Ising model on the breathing pyrochlore lattice, with J₁, J₂, J₄, J₄′ and J₅

The infinite breathing pyrochlore lattice has sites (0,0,0), (2,2,0), (2,0,2), (0,2,2), repeated with periods (5,5,0), (5,0,5) and (0,5,5), with metric R² = x² + y² + z². Each site has a spin σ = ±1, and H = Σ J σᵢσⱼ, counting each pair once, with couplings labelled by symmetry class.

class | R² | example | pairs per site
1 | 8 | (0,0,0) to (2,2,0) | 3/2
2 | 18 | (−3,−3,0) to (0,0,0) | 3/2
4 | 50 | (0,0,0) to (−5,5,0) | 3
4′ | 50 | (0,0,0) to (5,5,0) | 3
5 | 58 | (7,−3,0) to (0,0,0) | 3

Bound the ground-state energy per site, E₀, for (J₁, J₂, J₄, J₄′, J₅) = (6, 2, 2, 2, −1), (8, 2, 1, −1, −1), (4, −1, −1, 1, 1), (6, 1, −1, 1, 1) and (12, −3, 2, 2, 4).

With spatial averages C = ⟨σᵢσⱼ⟩, the energy per site is E = (3/2)J₁C₁ + (3/2)J₂C₂ + 3J₄C₄ + 3J₄′C₄′ + 3J₅C₅. An inequality that holds in every state of a small cluster can be averaged over all the cluster's symmetry images. That makes it a linear constraint on these moments in any configuration, periodic or not. Below, a, b, c, … are the values on a cluster's sites, in order, and brackets give the classes of their pairs. Each step adds a constraint that the last optimum violates, and minimizes E again. The steps were picked from a wider search, with the final certificate known.

For (6, 2, 2, 2, −1), E = 9C₁ + 3C₂ + 6C₄ + 6C₄′ − 3C₅. Term by term, E ≥ −27 at the moments (C₁, C₂, C₄, C₄′, C₅) = (−1, −1, −1, −1, 1).
On the equilateral triangle a (5,−5,0), b (0,0,0), c (5,0,5) [ab in class 4; ac, bc in 4′], ⟨(a+b+c)²⟩ = 3 + 2C₄ + 4C₄′ ≥ 1, as the sum is odd, so L₁ = 1 + C₄ + 2C₄′ ≥ 0. It was −2 at the last optimum; now linear programming gives E ≥ −21 at (−1, −1, −1, 0, 1).
On the equilateral triangle a (0,0,0), b (2,2,0), c (2,0,2) [all pairs in class 1], (a+b+c)² ≥ 1 gives L₂ = 1 + 3C₁ ≥ 0. It was −2; now E ≥ −15 at (−1/3, −1, −1, 0, 1).
On (0,−3,−3), (7,−3,0), (0,0,0) [ac in 2; ab, bc in 5], (a−b+c)² ≥ 1 gives L₃ = 1 + C₂ − 2C₅ ≥ 0. It was −2; now E ≥ −12 at (−1/3, −1, −1, 0, 0).
On (0,0,0), (−5,5,0), (−5,0,5) [all pairs in class 4], (a+b+c)² ≥ 1 gives L₄ = 1 + 3C₄ ≥ 0. It was −2; now E ≥ −10 at (−1/3, −1, −1/3, −1/3, 0).
On (−3,0,−3), (−3,−3,0), (0,0,0) [all pairs in class 2], (a+b+c)² ≥ 1 gives L₅ = 1 + 3C₂ ≥ 0. It was −2; now E ≥ −9 at (−1/3, −1/3, −1/3, −1/3, 1/3).
The certificate is E + 9 = 3L₁ + 3L₂ + (3/2)L₃ + L₄ + (1/2)L₅, in which no term is negative. From above, a search of periodic cells suggests σ = −1 only where 2x + z ≡ 0, 1, 2, 7, 9, 14, 15, 16 mod 20 (16-site cell). Per cell 16 of 24, 16 of 24, 32 of 48, 32 of 48 and 16 of 48 pairs are antiparallel, which matches the optimum, so E₀ = −9.
Relative to the ordering energy (a uniformly random configuration’s energy minus this one’s), 9, the gap went 200%, 133%, 67%, 33%, 11%, 0, and dropping one constraint reopens it to 44% (L₁), 67% (L₂), 22% (L₃), 22% (L₄) or 11% (L₅). For general couplings the multipliers are 3J₄′/2 on L₁, J₁/2 on L₂, −3J₅/2 on L₃, (2J₄ − J₄′)/2 on L₄ and (J₂ + J₅)/2 on L₅. Varying J₄′ alone, the proof holds for 0 ≤ J₄′ ≤ 4. Below 0 the structure is beaten by σ = −1 only at (0,−3,−3), (2,5,−3), (0,0,0), (−8,2,0), (5,5,0), (−3,7,0), (−8,0,2), (0,2,2), with periods (5,0,5), (5,10,−5), (−5,10,5) (16-site cell), with moments (−1/3, −1/3, −1/3, 1/3, 1/3).

For (8, 2, 1, −1, −1), E = 12C₁ + 3C₂ + 3C₄ − 3C₄′ − 3C₅. With L₁ to L₅, E ≥ −10 at (−1/3, −1/3, −1/3, 1, 1/3).
On the sites of L₁, (a+b−c)² ≥ 1 gives L₆ = 1 + C₄ − 2C₄′ ≥ 0. It was −4/3; now E ≥ −8 at (−1/3, −1/3, −1/3, 1/3, 1/3).
The certificate is E + 8 = 4L₂ + (3/2)L₃ + (1/2)L₄ + (1/2)L₅ + (3/2)L₆. Take σ = −1 only at (0,−3,−3), (2,5,−3), (0,0,0), (−8,2,0), (5,5,0), (−3,7,0), (−8,0,2), (0,2,2), with periods (5,0,5), (5,10,−5), (−5,10,5) (16-site cell). Per cell 16 of 24, 16 of 24, 32 of 48, 16 of 48 and 16 of 48 pairs are antiparallel, which matches the optimum, so E₀ = −8.
Relative to the ordering energy, 8, the gap went 25%, 0, and dropping one constraint reopens it to 100% (L₂), 25% (L₃), 13% (L₄), 13% (L₅) or 25% (L₆). The simpler choice of σ = −1 only where 2x + y ≡ 0, 6, 7, 9 mod 10 (8-site cell) has moments (−1/3, −1/3, −1/3, −1/3, −1/3), so the certificate's nonzero terms are L₃ = 4/3 and L₆ = 4/3, and it lies (3/2)·(4/3) + (3/2)·(4/3) = 4 above the lower bound.

For (4, −1, −1, 1, 1), E = 6C₁ − (3/2)C₂ − 3C₄ + 3C₄′ + 3C₅. With L₁ to L₆, E ≥ −25/2 at (−1/3, 1, 1, −1, −1).
On (7,−3,0), (0,0,0), (2,2,0) [bc in 1; ac in 4; ab in 5], (a+b−c)² ≥ 1 gives L₇ = 1 − C₁ − C₄ + C₅ ≥ 0. It was −2/3; now E ≥ −21/2 at (−1/3, 1, 1, −1, −1/3).
On (−3,−3,0), (0,0,0), (2,2,0) [bc in 1; ab in 2; ac in 4′], (a−b+c)² ≥ 1 gives L₈ = 1 − C₁ − C₂ + C₄′ ≥ 0. It was −2/3; now E ≥ −19/2 at (−1/3, 1/3, 1, −1, −1/3).
On the tetrahedron a (5,5,0), b (2,5,−3), c (7,0,−3), d (0,0,0) [ab in 2; bc, da in 4′; cd in 5], one of a = b, b ≠ c, c ≠ d, d ≠ a must fail. Their failure rates obey (1 − C₂)/2 + 2(1 + C₄′)/2 + (1 + C₅)/2 ≥ 1, or L₉ = 2 − C₂ + 2C₄′ + C₅ ≥ 0. It was −2/3; now E ≥ −17/2 at (−1/3, 1, 1, −1/3, −1/3).
On the parallelogram a (0,0,0), b (−3,0,−3), c (2,5,−3), d (5,5,0) [ab, cd in 2; bc in 4; da in 4′], one of a = b, b = c, c = d, d ≠ a must fail. Their failure rates obey 2(1 − C₂)/2 + (1 − C₄)/2 + (1 + C₄′)/2 ≥ 1, or L₁₀ = 2 − 2C₂ − C₄ + C₄′ ≥ 0. It was −4/3, but (−1/3, 1/9, 1, −7/9, −1/3) still reaches −17/2.
On the tetrahedron a (0,0,0), b (−3,0,−3), c (2,5,−3), d (−5,5,0) [ab in 2; bc, da in 4; cd in 5], one of a = b, b = c, c ≠ d, d = a must fail. Their failure rates obey (1 − C₂)/2 + 2(1 − C₄)/2 + (1 + C₅)/2 ≥ 1, or L₁₁ = 2 − C₂ − 2C₄ + C₅ ≥ 0. It was −4/9, but (−1/3, −1/3, 1, −1, −1/3) still reaches −17/2.
On (7,0,−3), (5,−5,0), (0,0,0) [ab in a further class 3, with R² = 38; bc in 4; ac in 5], (a−b+c)² ≥ 1 gives 1 − C₄ + C₅ − C₃ ≥ 0. On a (−3,−3,0), b (0,0,0), c (2,2,0), d (2,0,2), e (0,2,2) [bc, bd, be, cd, ce, de in 1; ab in 2; ad, ae in 3; ac in 4′], ⟨(a+b+c+d+e)²⟩ = 5 + 12C₁ + 2C₂ + 2C₄′ + 4C₃ ≥ 1, so 2 + 6C₁ + C₂ + C₄′ + 2C₃ ≥ 0. Adding these two with weights 2 and 1 cancels C₃ and leaves L₁₂ = 4 + 6C₁ + C₂ − 2C₄ + C₄′ + 2C₅ ≥ 0. It was −2; now E ≥ −29/4 at (−1/3, 1/2, 1/2, −1/2, −1/2).
The certificate is E + 29/4 = (1/2)L₂ + (15/16)L₉ + (3/8)L₁₀ + (9/16)L₁₁ + (3/4)L₁₂. Take σ = −1 only at (−3,0,−3), (2,5,−3), (−3,−3,0), (0,0,0), (−8,2,0), (−5,5,0), (−8,0,2), (0,2,2), (−3,5,2), (5,7,2), (−5,0,5), (−3,2,5), (0,5,5), (2,7,5), (0,−3,7), (5,2,7), with periods (10,10,0), (10,0,10), (0,10,10) (32-site cell). Per cell 32 of 48, 12 of 48, 24 of 96, 72 of 96 and 72 of 96 pairs are antiparallel, which matches the optimum, so E₀ = −29/4.
Relative to the ordering energy, 29/4, the gap went 72%, 45%, 31%, 17%, 17%, 17%, 0, and dropping one constraint reopens it to 3.4% (L₂), 9.0% (L₉), 3.4% (L₁₀), 3.4% (L₁₁) or 17% (L₁₂). As C₄ = 1/2 + L₂ + (5/8)L₉ − (3/4)L₁₀ + (3/8)L₁₁ − (1/2)L₁₂, any configuration within ε of E₀ has 1/2 − 2ε ≤ C₄ ≤ 1/2 + 2ε.

For (6, 1, −1, 1, 1), E = 9C₁ + (3/2)C₂ − 3C₄ + 3C₄′ + 3C₅. With L₁ to L₁₂, E ≥ −15/2 at (−1/3, 0, 1, −1, 1/2).
On the sites of L₈, (a+b+c)² ≥ 1 gives L₁₃ = 1 + C₁ + C₂ + C₄′ ≥ 0. It was −1/3; now E ≥ −147/20 at (−1/5, 1/10, 9/10, −9/10, −1/10).
On a (−3,−3,0), b (0,0,0), c (2,2,0), d (−5,−3,2), e (2,0,2), f (0,2,2), add these lines, whose means follow the arrows:
  3(bc + be + bf + ce + cf + ef) + 2ad → 20C₁
  ab → C₂
  −2df → −2C₄
  3ac → 3C₄′
  −2de → −2C₅
  ae + af − 2bd → 0, in class 3
Over 2⁶ states the least sum is −8, so L₁₄ = 8 + 20C₁ + C₂ − 2C₄ + 3C₄′ − 2C₅ ≥ 0. It was −1/5; now E ≥ −279/38 at (−11/57, 5/57, 17/19, −17/19, −7/57).
On the parallelogram a (0,0,0), b (−5,5,0), c (2,5,−3), d (7,0,−3) [ab in 4; cd in 4′; bc, da in 5], one of a = b, b ≠ c, c ≠ d, d ≠ a must fail. Their failure rates obey (1 − C₄)/2 + 2(1 + C₅)/2 + (1 + C₄′)/2 ≥ 1, or L₁₅ = 2 − C₄ + C₄′ + 2C₅ ≥ 0. It was −2/57; now E ≥ −687/94 at (−9/47, 3/47, 43/47, −41/47, −5/47).
On the sites of L₁₄, add:
  2ad + bc + be + bf + ce + cf + ef → 8C₁
  ab → C₂
  −2df → −2C₄
  ac → C₄′
  ae − af → 0, in class 3
Over 2⁶ states the least sum is −4, so L₁₆ = 4 + 8C₁ + C₂ − 2C₄ + C₄′ ≥ 0. It was −8/47; now E ≥ −189/26 at (−3/13, 1/13, 9/13, −11/13, −3/13).
On (7,0,−3), (0,0,0), (5,5,0) [ac in 3; bc in 4′; ab in 5], (a+b+c)² ≥ 1 gives 1 + C₄′ + C₅ + C₃ ≥ 0. On a (0,−3,−3), b (7,0,−3), c (7,−3,0), d (2,2,0), e (2,0,2) [de in 1; bc in 2; ad, ae, bd, ce in 3; be, cd in 4; ab, ac in 5], ⟨(a+b+c−d−e)²⟩ = 5 + 2C₁ + 2C₂ − 4C₄ + 4C₅ − 8C₃ ≥ 1, so 2 + C₁ + C₂ − 2C₄ + 2C₅ − 4C₃ ≥ 0. Adding these two with weights 4 and 1 cancels C₃ and leaves L₁₇ = 6 + C₁ + C₂ − 2C₄ + 4C₄′ + 6C₅ ≥ 0. It was −4/13; now E ≥ −57/8 at (−1/4, 0, 5/8, −3/4, −1/4).
The certificate is E + 57/8 = (9/64)L₁₂ + (3/64)L₁₄ + (27/32)L₁₆ + (15/32)L₁₇. Take σ = −1 only at (0,0,0), (−8,2,0), (−5,5,0), (−3,7,0), (2,0,2), (0,2,2), (7,5,2), (5,7,2), (0,−5,5), (−5,0,5), (7,2,5), (2,7,5), (0,−3,7), (−3,0,7), (5,2,7), (2,5,7), with periods (10,10,0), (10,0,10), (0,10,10) (32-site cell). Per cell 30 of 48, 18 of 48, 12 of 96, 84 of 96 and 60 of 96 pairs are antiparallel, and the moments are (−1/4, 1/4, 3/4, −3/4, −1/4), so E₀ = −57/8.
Relative to the ordering energy, 57/8, the gap went 5.3%, 3.2%, 3.0%, 2.6%, 2.0%, 0, and dropping one constraint reopens it to 0.58% (L₁₂), 0.31% (L₁₄), 2.3% (L₁₆) or 2.0% (L₁₇). The simpler choice of σ = −1 only at (0,7,−3), (−3,−3,0), (0,0,0), (−8,2,0), (0,10,0), (0,2,2), (−3,5,2), (0,5,5), with periods (5,0,5), (5,10,−5), (−5,10,5) (16-site cell) has moments (−1/3, 1/3, 1/2, −1/3, −1/2), so the certificate's nonzero terms are L₁₄ = 2/3, L₁₆ = 1/3 and L₁₇ = 2/3, and it lies (3/64)·(2/3) + (27/32)·(1/3) + (15/32)·(2/3) = 5/8 above the lower bound.

For (12, −3, 2, 2, 4), E = 18C₁ − (9/2)C₂ + 6C₄ + 6C₄′ + 12C₅. With L₁ to L₁₇, E ≥ −49/2 at (−1/3, 1, −1/3, 0, −1).
On the tetrahedron a (−5,−3,2), b (−3,−3,0), c (0,0,0), d (2,0,2) [ab, cd in 1; bc in 2; da in 5], one of a ≠ b, b = c, c ≠ d, d ≠ a must fail. Their failure rates obey 2(1 + C₁)/2 + (1 − C₂)/2 + (1 + C₅)/2 ≥ 1, or L₁₈ = 2 + 2C₁ − C₂ + C₅ ≥ 0. It was −2/3; now E ≥ −319/14 at (−1/3, 3/7, −1/3, −1/3, −19/21).
On a (5,−5,0), b (0,0,0), c (2,2,0), d (2,0,2), e (0,2,2), f (5,0,5), add:
  bc + bd + be + cd + ce + de → 6C₁
  −df → −C₂
  2af − bf → C₄′
  2ac → 2C₅
  cf − ef → 0, in class 3
Over 2⁶ states the least sum is −4, so L₁₉ = 4 + 6C₁ − C₂ + C₄′ + 2C₅ ≥ 0. It was −4/7; now E ≥ −43/2 at (−23/111, 19/37, −1/3, −9/37, −1).
On (5,2,−3), (0,0,0), (5,5,0) [ac in 2; ab in 3; bc in 4′], (b+c−a)² ≥ 1 gives 1 − C₂ + C₄′ − C₃ ≥ 0. On a (5,−5,0), b (7,−3,0), c (0,0,0), d (2,2,0), e (5,0,5) [ab, cd in 1; be, de in 3; ac, bd in 4; ae, ce in 4′; ad, bc in 5], ⟨(a+b+c+d+e)²⟩ = 5 + 4C₁ + 4C₄ + 4C₄′ + 4C₅ + 4C₃ ≥ 1, so 1 + C₁ + C₄ + C₄′ + C₅ + C₃ ≥ 0. Adding these two cancels C₃ and leaves L₂₀ = 2 + C₁ − C₂ + C₄ + 2C₄′ + C₅ ≥ 0. It was −20/37; now E ≥ −371/18 at (−7/27, 13/27, −1/3, 1/27, −1).
On a (5,0,−5), b (7,0,−3), c (5,−5,0), d (7,−3,0), e (0,0,0), f (2,2,0), g (2,0,2), add:
  4(ab + cd + ef + eg + fg) → 20C₁
  −2bd → −2C₂
  3(bg + df) + 2(ae + ce) − 2ac → 8C₄
  3(ag + cf) + 2(be + de) → 10C₅
  af + bf + cg + dg − 2(ad + bc) → 0, in class 3
Over 2⁷ states the least sum is −12, so L₂₁ = 6 + 10C₁ − C₂ + 4C₄ + 5C₅ ≥ 0. It was −92/27; now E ≥ −135/8 at (−1/4, 3/4, 1/4, −1/4, −3/4).
The certificate is E + 135/8 = (147/64)L₉ + (15/32)L₁₅ + (3/8)L₁₉ + (9/32)L₂₀ + (99/64)L₂₁. Take σ = −1 only at (0,−3,−3), (−3,0,−3), (−3,−3,0), (0,0,0), (−8,2,0), (−5,5,0), (−8,0,2), (0,2,2), (−3,5,2), (5,7,2), (−5,0,5), (−3,2,5), (2,7,5), (0,−3,7), (5,2,7), (2,5,7), with periods (10,10,0), (10,0,10), (0,10,10) (32-site cell). Per cell 30 of 48, 6 of 48, 36 of 96, 60 of 96 and 84 of 96 pairs are antiparallel, which matches the optimum, so E₀ = −135/8.
Relative to the ordering energy, 135/8, the gap went 45%, 35%, 27%, 22%, 0, and dropping one constraint reopens it to 0.33% (L₁₅), 0.74% (L₁₉), 0.14% (L₂₀) or 22% (L₂₁). Dropping just L₉ costs nothing. As C₄′ = −1/4 − (59/32)L₉ + (9/16)L₁₅ + (1/4)L₁₉ + (31/16)L₂₀ − (11/32)L₂₁, any configuration within ε of E₀ has −1/4 − (118/147)ε ≤ C₄′ ≤ −1/4 + (62/9)ε.

The searches whose results were kept took 0.5 s, with candidate clusters and inequalities already listed.